Ising model on the checkerboard lattice: how to share the energy among clusters

The infinite checkerboard lattice consists of the integer points (x, y) with x + y odd, with metric R² = x² + y². Only symmetries that also keep the grid of points with x and y both even count. Each site has a spin σ = ±1, and H = Σ J σᵢσⱼ − Σ h σᵢ, counting each pair once, with couplings labelled by symmetry class.

class | R² | example | pairs per site
1 | 2 | (1,0) to (0,1) | 2
2 | 4 | (−1,0) to (1,0) | 1
2′ | 4 | (0,1) to (2,1) | 1

Bound the ground-state energy per site, E₀, for (J₁, J₂, J₂′, h) = (3, 1, 3, 13), (4, 1, 1, 12) and (4, −1, 3, 12).

With spatial averages M = ⟨σ⟩ and C = ⟨σᵢσⱼ⟩, the energy per site is E = 2J₁C₁ + J₂C₂ + J₂′C₂′ − hM. If a cluster's energy ε averages to E over its symmetry images, then E₀ ≥ min ε. Equal shares divide each coefficient by the number of such terms in the cluster. Optimized shares, from a linear program, move weight between terms that are congruent under the lattice's symmetries. Consistent marginals also allow differences of congruent products that are not in H, which average to zero too. Every bound is checked exactly on all states. The clusters need not be nested, and a site's letter also stands for its value.

sites | cluster | terms in M, C₁, C₂, C₂′ | states up to symmetry
5 | a (0,−1), b (2,−1), c (1,0), d (0,1), e (2,1) | 5, 4, 2, 2 | 14
8 | a (0,−1), b (−1,0), c (1,0), d (0,1), e (2,1), f (1,2), g (3,2), k (2,3) | 8, 10, 4, 2 | 76
9 | a (1,−2), b (0,−1), c (2,−1), d (−1,0), e (1,0), f (3,0), g (0,1), k (2,1), l (1,2) | 9, 12, 4, 4 | 168
12 | a (−1,−2), b (1,−2), c (−2,−1), d (0,−1), e (2,−1), f (−1,0), g (1,0), k (−2,1), l (0,1), m (2,1), o (−1,2), p (1,2) | 12, 16, 6, 8 | 570

The 5-site cluster can be checked by hand. The table below lists its states up to symmetry, with their sums of the terms in M, C₁, C₂, C₂′, and their energies.
For (3, 1, 3, 13), equal shares for (M, C₁, C₂, C₂′) are (−13/5, 3/2, 1/2, 3/2), which gives ε₁ ≥ −49/5. Adding (4/15)(a + b + d + e) − (16/15)c, which averages to 0, gives ε₁′ ≥ −23/3.
For (4, 1, 1, 12), equal shares are (−12/5, 2, 1/2, 1/2), which gives ε₂ ≥ −66/5. Adding (11/15)(a + b + d + e) − (44/15)c, which averages to 0, gives ε₂′ ≥ −22/3.
For (4, −1, 3, 12), equal shares are (−12/5, 2, −1/2, 3/2), which gives ε₃ ≥ −66/5. Adding (17/30)(a + b + d + e) − (34/15)c, which averages to 0, gives ε₃′ ≥ −26/3.

abcde | sums of its terms | 10ε₁ | 3ε₁′ | 10ε₂ | 3ε₂′ | 10ε₃ | 3ε₃′
+++++ | 5, 4, 2, 2 | −30 | −9 | −20 | −6 | −20 | −6
++++− | 3, 2, 0, 0 | −48 | −16 | −32 | −14 | −32 | −13
+++−− | 1, 0, −2, 2 | −6 | −5 | −24 | −16 | 16 | −2
++−++ | 3, −4, 2, 2 | −98 | −23 | −132 | −22 | −132 | −26
++−+− | 1, −2, 0, 0 | −56 | −12 | −64 | −6 | −64 | −9
++−−− | −1, 0, −2, 2 | 46 | 17 | 24 | 16 | 64 | 26
+−++− | 1, 0, 2, −2 | −46 | −17 | −24 | −16 | −64 | −26
+−+−+ | 1, 0, −2, −2 | −66 | −23 | −44 | −22 | −44 | −20
+−+−− | −1, −2, 0, 0 | −4 | −6 | −16 | −18 | −16 | −15
+−−+− | −1, 0, 2, −2 | 6 | 5 | 24 | 16 | −16 | 2
+−−−+ | −1, 0, −2, −2 | −14 | −1 | 4 | 10 | 4 | 8
+−−−− | −3, 2, 0, 0 | 108 | 34 | 112 | 38 | 112 | 37
−−+−− | −3, −4, 2, 2 | 58 | 11 | 12 | −14 | 12 | −10
−−−−− | −5, 4, 2, 2 | 230 | 69 | 220 | 66 | 220 | 66

For (3, 1, 3, 13), take σ = −1 only at (1,0), with periods (2,2), (2,−2) (4-site √2×√2 cell). Its moments (M, C₁, C₂, C₂′) are (1/2, 0, 0, 0), so E₀ ≤ −13/2. The table gives a lowest state of each cluster under equal shares, and its lower bounds. Gaps, in brackets, are relative to the ordering energy (a uniformly random configuration’s energy minus this one’s), 13/2. Consistent marginals gain nothing over optimized shares on these clusters.

sites | lowest state | equal | optimized
5 | ++−++ | −49/5 (51%) | −23/3 (18%)
8 | ++++−−++ | −83/10 (28%) | −13/2
9 | ++−+−+−++ | −25/3 (28%) | −13/2
12 | +++++−−+++++ | −23/3 (18%) | −13/2

So E₀ = −13/2. On 5 sites equal shares pick ++−++, which, averaged over the cluster's symmetries, gives ⟨c⟩ = −1 but ⟨a⟩ = 1, although these are congruent.

For (4, 1, 1, 12), take σ = −1 only where x ≡ 1 mod 2 (2-site cell). Its moments are (0, −1, 1, 1), so E₀ ≤ −6. Gaps, in brackets, are relative to the ordering energy, 6. Consistent marginals gain nothing over optimized shares on these clusters.

sites | lowest state | equal | optimized
5 | ++−++ | −66/5 (120%) | −22/3 (22%)
8 | +++−−+++ | −33/5 (10%) | −6
9 | +−−+++−−+ | −22/3 (22%) | −6
12 | +++−+++−−−++ | −43/6 (19%) | −6

So E₀ = −6.

For (4, −1, 3, 12), take σ = −1 only where y ≡ 0 mod 4 (4-site cell). Its moments are (1/2, 0, 1, 0), so E₀ ≤ −7. Gaps, in brackets, are relative to the ordering energy, 7. Consistent marginals gain nothing over optimized shares on these clusters.

sites | lowest state | equal | optimized
5 | ++−++ | −66/5 (89%) | −26/3 (24%)
8 | +−−+−++− | −44/5 (26%) | −7
9 | +++−−−+++ | −23/3 (9.5%) | −7
12 | +++++−−+++++ | −9 (29%) | −7

So E₀ = −7.

The linear programs for the two largest clusters took 0.08 s on 9 sites and 0.2 s on 12 sites.